Making a bootstrap see the offset charge of a Cooper-pair box with Josephson energy −cos φ + 2 cos 2φ + 0.5 cos 3φ

An island has H = 4(n − g)² + V in units of e²/2C, with V = −cos φ + 2 cos 2φ + 0.5 cos 3φ and offset charge g = 0.2. The phase has period 2π, and n = −i d/dφ counts Cooper pairs, with no cut-off. Bound the ground energy E₀.

Bounds, including those on the charging energy, ε and the shift, are rounded outwards (lower ones down, upper ones up). Gaps and percentages come from the printed numbers.

The charging energy is 4n² − 1.6n + 0.16. With u = exp(iφ), n − g has the same commutators as n, so squares alone can't prove more than the ground energy at g = 0. But charges are integers, which makes P = n(n − 1) nonnegative.

Subtracting
  0.8n(n − 1)
leaves the charging energy 3.2n² − 0.8n + 0.16, which is at least 0.11 for all real n. Its offset can only raise the energy, so E₀ ≥ 0.11 + min ε, where ε is the local energy of any exp F under 3.2n² + V. Take
  F = 0.23 cos φ − 0.15 cos 2φ − 0.01 cos 3φ
  ∂F = −0.23 sin φ + 0.3 sin 2φ + 0.03 sin 3φ
  ε = −0.23008 − 0.072 cos φ + 0.18672 cos 2φ − 0.0088 cos 3φ + 0.12192 cos 4φ + 0.0288 cos 5φ + 0.00144 cos 6φ
A sum of squares proves ε ≥ −0.43, so E₀ ≥ −0.32. On the charge states −1, 0, 1, 2,
  H = [5.76, −0.5, 1, 0.25; −0.5, 0.16, −0.5, 1; 1, −0.5, 2.56, −0.5; 0.25, 1, −0.5, 12.96],
and the vector (0.06, 1, 0.16, −0.07) gives E₀ ≤ −0.021.

Level L imposes ⟨O†O⟩ ≥ 0 on products of up to L of V's exponentials, or up to L − 1 and one charge, and ⟨O†PO⟩ ≥ 0 on products of up to L − 1. The duals are checked exactly. The gap is the distance to the best upper bound, relative to the shift E₀(g) − E₀(0) ≈ 0.140.

L | free moments | lower bound without P | with P | gap | seconds
1 | 11 | −0.34 | −0.30 | 1.6 | 0.02
2 | 29 | −0.22112 | −0.08152 | 0.0047 | 0.05
3 | 47 | −0.22108532 | −0.08085866 | 7.1×10⁻⁷ | 0.1

A trial state with |n| ≤ 30 gives E₀ ≤ −0.08085856. At g = 0, the last bound without P and a similar trial state put E₀(0) in [−0.22108532, −0.22108530], so the shift lies in [0.14022664, 0.14022676]. At level 2 the heaviest term with P is about 1.6 O†PO, with O ≈ 1 + 0.1u − 0.1u⁻¹ + 0.1u⁻², rounded to tenths and without any smaller terms.

kept at level 2 (selected cases) | lower bound | part of the full gain
no P | −0.2212 | 0%
only ⟨P⟩ ≥ 0 | −0.1522 | 49.4%
everything | −0.0816 | 100%

The last optimum without P has ⟨n⟩ = g and ⟨n(n − 1)⟩ = −0.11, which no integer charge allows.

As the offset varies:

g | E₀, from level 2 and a trial state
0.1 | [−0.18587, −0.18559]
0.3 | [0.0839, 0.0856]
0.4 | [0.2808, 0.2858]
0.5 | [0.390, 0.405]